Error bounds on the valence s population of Al in quartet AlC

AlC has a bond of 1.97 Å, with z pointing from Al to C. Ĥ is the Coulomb Hamiltonian of 7 electrons (12 more are frozen) in 8 orbitals: 5σ² 6σ² 7σ¹ 2π² of Hartree–Fock (ROHF) in cc-pVTZ, and the 3 virtual combinations closest to the STO-3G space. Its rounded integrals define a finite-basis problem, not the continuum one. Energies are in mEh, with totals counted from E(ROHF) = −279.664 Eh. The spin-averaged Fock levels are 5σ −730 (79% on C), 6σ −353 (92% on Al), 7σ −151 (87% on C), 2π −123 (92% on C), 3π 278 (92% on Al) and 8σ 539 (73% on Al). Percentages are uncertified weights of orbitals on atoms and, below, of vectors in excitations i → a of the ROHF determinant (only the largest are listed).

ψ is the lowest of 352 ⁴A₂ states (in C₂v), and A is the valence s population of Al, the number of electrons in that atomic orbital. Operators are projected on these states. Atomic orbitals are the valence STO-3G functions, projected on the active orbitals and Löwdin-orthogonalized. Enclose ⟨A⟩ in ψ from the means E, a and standard deviations σ, Δ of Ĥ, A in trial states φ: configuration interaction truncated by excitation rank. A sharp floor under the second level may be used. Bounds are rounded outwards. Widths are taken from the printed bounds; other table entries, intermediate steps and diagnostics use unrounded values.

As an exception, ratios quoted in the text come from the printed numbers. Bounds on sin θ are rounded up, and the worst-case cos θ down.

The one-electron matrix of A has the rounded eigenvalues 0 (×7), 1. Filling the unrounded ones from either end with 5 up spins and 2 down spins gives A₋ = 0 ≤ A ≤ A₊ = 2. Shell by shell, ROHF gives 2×0.1266 (5σ) + 2×0.7870 (6σ) + 0.0009 (7σ) ≈ 1.828. The determinant's Δ² = 2×0.259² (6σ → 8σ) + 2×0.104² (5σ → 8σ) + … ≈ 0.396², and its σ² = 175² is 30% 6σ² → 3π², 11% 5σ² → 8σ² and 8.8% 5σ 2π → 3π 8σ. The second ⁴A₂ level (69% 6σ → 7σ), rounded down, is β = 121. A verified Cholesky factorization of Ĥ − β plus a rank-one term proves that only ψ lies below it (this step needs the whole matrix, and is not timed below).

Write ψ = φ cos θ + χ sin θ, with χ ⊥ φ. Any admixture of levels above β adds to the spread of φ's energy, so (Temple, Eckart) tan θ ≤ σ/(β − E), which for CISD is 42.05/(121 + 31.9): at worst, sin θ = 0.2652 and cos θ = 0.9641. If B ⪰ 0 has mean b in φ, Cauchy–Schwarz gives ⟨B⟩ ≥ ⟨ψ|B|φ⟩²/b ≥ (b cos θ − Δ sin θ)²/b for a positive bracket (Weinhold). Here a = 1.795 and Δ = 0.4538. For B = A the bracket is 1.795×0.9641 − 0.4538×0.2652 = 1.610, so ⟨A⟩ ≥ 1.610²/1.795 ≈ 1.44. For B = 2 − A the bracket is 0.205×0.9641 − 0.4538×0.2652 = 0.077, so ⟨A⟩ ≤ 2 − 0.077²/0.205 ≈ 1.98.

The same steps for each trial state, with the milliseconds taken to find it, give:
φ | dimension | ms | E | σ | a | Δ | sin θ ≤ | lower | upper
ROHF | 1 | <0.1 | 0.0 | 175 | 1.828 | 0.396 | 0.823 | 0.27 | A₊
CIS | 14 | 0.1 | −2.9 | 169 | 1.826 | 0.398 | 0.807 | 0.31 | A₊
CISD | 83 | 0.3 | −31.9 | 42.1 | 1.795 | 0.454 | 0.266 | 1.44 | 1.98
CISDT | 220 | 1 | −32.6 | 23.0 | 1.793 | 0.457 | 0.149 | 1.62 | 1.91
CISDTQ | 330 | 3 | −32.9 | 3.22 | 1.792 | 0.458 | 0.0209 | 1.772 | 1.811

The ROHF value, 1.82802, is first excluded by CISDTQ, and that proves that correlation in this space lowers ⟨A⟩ by 0.017 to 0.057. The width at CISDTQ is 108% of 0.0361, the distance from ROHF's 1.8280 to the uncertified true 1.7919.

Diagonalization (uncertified) gives E₀ = −32.90 and ⟨A⟩ = 1.7919, and locates the slack. For some of the trial states, the table compares the bound on sin θ that an exact E₀ would allow with the true value, and then shows what the error χ is made of and how much it changes ⟨A⟩:
φ | E − E₀ | Eckart's √((E − E₀)/(β − E₀)) | true sin θ | χ | unsigned cosine of χ and (A − a)φ | linear term, sin 2θ ⟨χ, Aφ⟩ | ⟨A⟩ − a
CISD | 1.0 | 0.082 | 0.028 | 63% triples | 0.084 | −0.0021 | −0.0028
CISDT | 0.27 | 0.042 | 0.012 | 93% quadruples | 0.063 | −0.00071 | −0.00095
CISDTQ | 0.0036 | 0.0049 | 0.0011 | 97% 5-fold excitations | 0.013 | −1.4×10⁻⁵ | −1.6×10⁻⁵

At CISDT, the bound on sin θ is 12 times the truth: it allows for an error only 154 above E₀, while the root-mean-square excitation is 1860. For CISDT, (A − a)φ is 67% singles and χ mainly quadruples, and taking the two as parallel overstates the linear term 16-fold.

With CISDTQ's sin θ ≤ 0.0209, other observables are bounded too:
observable | range | ROHF | a | Δ | lower | upper
local spin of C, S² of the electrons in its valence atomic orbitals | [0, 6] | 3.44 | 3.36 | 1.40 | 3.29 | 3.42
inverse-distance sum at Al, Σ1/r over the active electrons, with r measured from the Al nucleus (in a₀⁻¹) | [2.01, 4.22] | 2.464 | 2.486 | 0.215 | 2.477 | 2.497

Varying Al–C, with new orbitals, CISDTQ gives:
Al–C | β − E | σ | sin θ ≤ | range | a | Δ | lower | upper
1.70 Å | 136 | 2.76 | 0.0204 | [0, 2] | 1.722 | 0.506 | 1.701 | 1.743
1.97 Å | 154 | 3.22 | 0.0209 | [0, 2] | 1.792 | 0.458 | 1.772 | 1.811
2.30 Å | 175 | 3.20 | 0.0183 | [0, 2] | 1.853 | 0.411 | 1.837 | 1.868
2.70 Å | 192 | 2.47 | 0.0129 | [0, 2] | 1.894 | 0.377 | 1.884 | 1.904
3.20 Å | 168 | 1.26 | 0.00753 | [0, 2] | 1.924 | 0.346 | 1.918 | 1.930

So ⟨A⟩ rises at each step from 1.70 Å to 3.20 Å.